Order of two Bloch levels at Γ in a simple cubic lattice with space group Pn3̄n

A particle in the infinite continuum has H = −∇² + V, with

V = −2 C₁ + 0.6 C₂
C₁ = cos 2x sin y sin z + cyclic
C₂ = sin 4x sin 2y cos z − sin 4x cos y sin 2z + cyclic

Lengths are in units of a/2π and energies of (2πħ/a)²/2m, for a cube of side a. Reciprocal vectors G = (h, j, l) have integer entries, and |G|² = h² + j² + l².

At Bloch vector k = (0, 0, 0), sector A is even under (x, y, z) → (y, −x + π, z), and odd under (z + π, y + π, x + π). Sector B is even under (−y, −x, z + π), (z + π, y + π, x + π) and (−x, y + π, z + π). Bound their lowest levels, E_A and E_B, and Δ = E_B − E_A. “+ cyclic” adds the two images, under x → y → z → x, of all the terms before it in its sum.

Bounds are rounded outwards (lower ones down, upper ones up), and each term in a sum's upper bound is rounded up. Percentages and bounds on Δ come from the printed numbers.

Term by term V ≥ −(2×3 + 0.6×6) = −9.6, and subdividing the cell proves V ≥ v = −3.01.

Sector A has symmetrized waves of kinetic energy 1, 3, 5, …, of which eight are needed.

function | kinetic energy t | mean square
f₁ = sin x + sin y + sin z | 1 | 3/2
f₂ = sin x sin y sin z | 3 | 1/8
f₃ = cos 2x sin y + cos 2x sin z + cyclic | 5 | 3/2
f₄ = cos 2x cos 2y sin z + cyclic | 9 | 3/8
f₅ = sin 3x sin y sin z + cyclic | 11 | 3/8
f₆ = cos 3x sin 2y cos z − cos 3x cos y sin 2z + cyclic | 14 | 3/4
f₇ = sin 4x cos 3y cos z − sin 4x cos y cos 3z + cyclic | 26 | 3/4
f₈ = cos 5x sin 2y cos z − cos 5x cos y sin 2z + cyclic | 30 | 3/4

C₁f₁ = −(3/2) f₂ + (1/2) f₃ − f₄ + (1/2) f₅
C₂f₁ = (1/2) f₆ − (1/2) f₇ − (1/2) f₈
Vf₁ = 3 f₂ − f₃ + 2 f₄ − f₅ + 0.3 f₆ − 0.3 f₇ − 0.3 f₈

So f₁ has energy θ = 1, and squared couplings (after normalization) w₂ = 3²/12 = 0.75, w₃ = 1² = 1, w₄ = 2²/4 = 1, w₅ = 1²/4 = 0.25, w₆ = 0.3²/2 = 0.045, w₇ = 0.3²/2 = 0.045 and w₈ = 0.3²/2 = 0.045. Orthogonal to f₁, H ≥ t + v ≥ 3 − 3.01 = −0.01. By the Schur complement, any E below −0.01 with Σ w/(t + v − E) ≤ θ − E is a lower bound. At E = −0.69 the sum is 0.75/0.68 + 1/2.68 + 1/6.68 + 0.25/8.68 + 0.045/11.68 + 0.045/23.68 + 0.045/27.68 ≤ 1.103 + 0.374 + 0.150 + 0.029 + 0.004 + 0.002 + 0.002 = 1.664, and θ − E = 1.69, so E_A ≥ −0.69. Temple's inequality gives nothing from f₁, since −0.01, the bound on the sector's second level, doesn't exceed θ. V averages 0 in f₂, so f₁ + u f₂ has energy (1 + 0.5 u + 0.25 u²)/(1 + (1/12) u²), and u = −1.3 gives E_A ≤ 0.68.

Sector B starts at t = 0, 2, 4, …, of which three are needed.

function | t | mean square
g₁ = 1 | 0 | 1
g₂ = cos 2x sin y sin z + cyclic | 6 | 3/8
g₃ = sin 4x sin 2y cos z − sin 4x cos y sin 2z + cyclic | 21 | 3/4

C₁g₁ = g₂
C₂g₁ = g₃
Vg₁ = −2 g₂ + 0.6 g₃

Here θ = 0, and w₂ = 2²×(3/8) = 1.5 and w₃ = 0.6²×(3/4) = 0.27. E must stay below 2 − 3.01 = −1.01. At E = −1.02 the sum is 1.5/4.01 + 0.27/19.01 ≤ 0.375 + 0.015 = 0.390, and θ − E = 1.02, so E_B ≥ −1.02. Temple fails, as −1.01 ≤ θ. V averages 0.5 in g₂, so g₁ + u g₂ has energy (−1.5 u + 2.4375 u²)/(1 + 0.375 u²), and u = 0.3 gives E_B ≤ −0.22.

So far −1.7 ≤ Δ ≤ 0.47, which leaves the order open. Now let P project on a sector's n functions of least kinetic energy, listed above or not. Ritz's upper bound ignores the rest. Schur's lower bound keeps the couplings to them, but lowers V to −3.01 among them. Aronszajn's lowers W = V + 3.01 ≥ 0 to WP(PWP)⁻¹PW, and also bounds the second level, which Temple's inequality needs.

sector | n | Ritz (upper) | Schur | Aronszajn | Temple | (upper − best lower)/splitting | time
A | 1 | 1.00 | −0.69 | −0.40 | no bound | 191% | 4 ms
A | 3 | 0.60 | 0.43 | 0.44 | 0.04 | 22% | 4 ms
A | 7 | 0.495 | 0.478 | 0.479 | 0.382 | 2.2% | 4 ms
A | 17 | 0.4842 | 0.4814 | 0.4814 | 0.4510 | 0.38% | 6 ms
A | 38 | 0.481696 | 0.481682 | 0.481682 | 0.481378 | 0.0019% | 10 ms
B | 1 | 0.00 | −1.02 | −1.02 | no bound | 139% | 4 ms
B | 3 | 0.00 | −0.49 | −0.40 | −0.80 | 55% | 4 ms
B | 7 | −0.237 | −0.255 | −0.255 | −0.353 | 2.5% | 4 ms
B | 17 | −0.25156 | −0.25177 | −0.25177 | −0.25421 | 0.029% | 6 ms
B | 38 | −0.2517466 | −0.2517492 | −0.2517492 | −0.2518066 | 0.00035% | 10 ms

Hence −0.7334452 ≤ Δ ≤ −0.7334286, and B is lower. Among all the levels at this k (uncertified), E_A is band 2 and E_B is band 1.

First-order perturbation theory gives Δ = −1. Second order gives 1 − 0.75/2 − 1/4 − 1/8 − 0.25/10 − 0.045/13 − 0.045/25 − 0.045/29 ≈ 0.218 for A, which is provably too low, by about 36% of |Δ|. For B it gives 0 − 1.5/6 − 0.27/21 ≈ −0.263, which is provably too low, by about 1.5% of |Δ|.

Against E_B ≈ −0.25175, at n = 7 the Ritz value, −0.23710, is 0.01465 too high and the Schur bound, −0.25450, is 0.00275 too low. The omitted part of the state has mean kinetic energy 20 and mean potential 0.2 (uncertified), where the bound assumes −3.01. Giving every omitted function the least of their kinetic energies, 14, makes the Schur bound −0.26448, which multiplies its error by 4.6. Using the floor −9.6 instead makes the Schur bound −0.26552, which multiplies its error by 5.0.